Ground-state phase diagram of the hard-core lattice gas on the star lattice

The infinite star lattice has sites (0,−5), (−5,0), (5,0), (3,1), (1,3), (0,5), repeated with periods (4,4) and (−4,8), with metric R² = x² + xy + y². Each site has an occupation n = 0 or 1, and H = Σ V nᵢnⱼ − Σ μ nᵢ, counting each pair once, with couplings labelled by symmetry class. No two particles may form a pair of class 1 or 2.

class | R² | example | pairs per site
1 | 3 | (5,0) to (3,1) | 1
2 | 4 | (3,1) to (1,3) | 1/2
3 | 13 | (5,0) to (1,3) | 2
4 | 25 | (5,0) to (0,5) | 1

Bound the ground-state energy per site, E₀, for all real V₃, V₄ and μ.

With spatial averages θ = ⟨n⟩ and P = ⟨nᵢnⱼ⟩, the energy per site is E = −μθ + 2V₃P₃ + V₄P₄. An inequality that holds in every state of a small cluster can be averaged over all the cluster's symmetry images. That makes it a linear constraint on these moments in any configuration, periodic or not. Below, a, b, c, … are the values on a cluster's sites, in order, and brackets give the classes of their pairs.

On the triangle a (4,−1), b (5,0), c (1,3) [ab excluded; ac, bc in class 3], the integer N = a+b−c has ⟨N⟩ = θ and ⟨N²⟩ = 3θ − 4P₃, so N(N−1) ≥ 0 gives L₁ = θ − 2P₃ ≥ 0.
On the triangle a (5,0), b (3,1), c (0,5) [ab excluded; bc in 3; ac in 4], (a+b−c)(a+b−c−1) ≥ 0 gives L₂ = θ − P₃ − P₄ ≥ 0.
On a (4,−1), b (5,0), c (3,1), d (1,3) [ab, ac, bc, cd excluded; ad, bd in 3], N = a+b+c+d has ⟨N⟩ = 4θ and ⟨N²⟩ = 4θ + 4P₃, so (N−1)(N−2) ≥ 0 gives L₃ = 1 − 4θ + 2P₃ ≥ 0.
On a (1,−4), b (3,−4), c (−3,−1), d (4,−1), e (−5,0), f (5,0), g (−4,1), k (3,1), l (−4,3), m (1,3), o (−3,4), p (−1,4), r (−5,5), s (0,5), add these lines, whose means follow the arrows:
  a + b − 2(g + k + l + m) − 3(o + p + r + s) → −18θ
  3(os + pr) + 2(go + gr + kp + ks) + cl + dm + el + fm + lp + mo − (ac + bd) → 18P₃
  3rs → 3P₄
  gp + ko − (ad + bc) → 0, in a further class 5, with R² = 27
  ls + mr − (ae + bf) → 0, in a further class 6, with R² = 28
  gs + kr − (af + be) → 0, in a further class 8, with R² = 48
Over 627 allowed states the least sum is −4, so L₄ = 4 − 18θ + 18P₃ + 3P₄ ≥ 0.

These, with the obvious P₃ ≥ 0 and P₄ ≥ 0, enclose a polytope with 7 vertices. As E is linear, its least value at a vertex bounds E₀ from below.

vertex | k with Lₖ = 0 | θ | P₃ | P₄ | E
I | 1, 2, 3 | 1/3 | 1/6 | 1/6 | (2V₃ + V₄ − 2μ)/6
II | 1, 2 | 0 | 0 | 0 | 0
III | 1, 3 | 1/3 | 1/6 | 0 | (V₃ − μ)/3
IV | 4 | 2/9 | 0 | 0 | −2μ/9
V | 2, 3 | 1/4 | 0 | 1/4 | (V₄ − μ)/4
VI | 3, 4 | 1/4 | 0 | 1/6 | (2V₄ − 3μ)/12
VII | 3, 4 | 5/18 | 1/18 | 0 | (2V₃ − 5μ)/18

Periodic structures realize these:
I: particles only where x ≡ 3 mod 4 (6-site cell).
II: the empty lattice.
III: particles only where 5x + y ≡ 4, 8, 11, 19 mod 24 (12-site cell).
IV: particles only where 7x + 2y ≡ 1, 17 mod 18 (18-site cell).
V: particles only at (−1,−3), (4,−3), (7,0), (−4,3), (1,3), (1,8), with periods (8,8), (−8,16) (24-site cell).
VI: particles only where 4x − y ≡ 1, 5, 19, 23, 28, 44 mod 48 (24-site cell).
VII: particles only where 7x + y ≡ 1, 2, 10, 18, 19 mod 24 (36-site cell).

As all 7 are realized, the bound is always exact. A realized vertex is a ground state wherever no adjacent vertex (in brackets) is lower:
I: 2μ ≥ 2V₃ + V₄ (II), V₄ ≤ 0 (III), V₄ + μ ≥ 4V₃ (V).
II: 2V₃ + V₄ ≥ 2μ (I), V₃ ≥ μ (III), μ ≤ 0 (IV), V₄ ≥ μ (V).
III: V₄ ≥ 0 (I), μ ≥ V₃ (II), μ ≥ 4V₃ (VII).
IV: μ ≥ 0 (II), 6V₄ ≥ μ (VI), 2V₃ ≥ μ (VII).
V: 4V₃ ≥ V₄ + μ (I), μ ≥ V₄ (II), V₄ ≤ 0 (VI).
VI: μ ≥ 6V₄ (IV), V₄ ≥ 0 (V), 4V₃ ≥ 6V₄ + μ (VII).
VII: 4V₃ ≥ μ (III), μ ≥ 2V₃ (IV), 6V₄ + μ ≥ 4V₃ (VI).

The last table starts from the box in which each moment has its own range, and admits the Lₖ by cluster size. It counts the region's vertices and those that a structure realizes. The searches whose results were kept took 0.3 s, with candidate clusters and inequalities already listed.

inequalities | vertices | realized | relative volume
none | 8 | 1 | 351
up to 3 sites | 5 | 1 | 43.8
up to 4 sites | 5 | 4 | 1.02
up to 14 sites | 7 | 7 | 1.00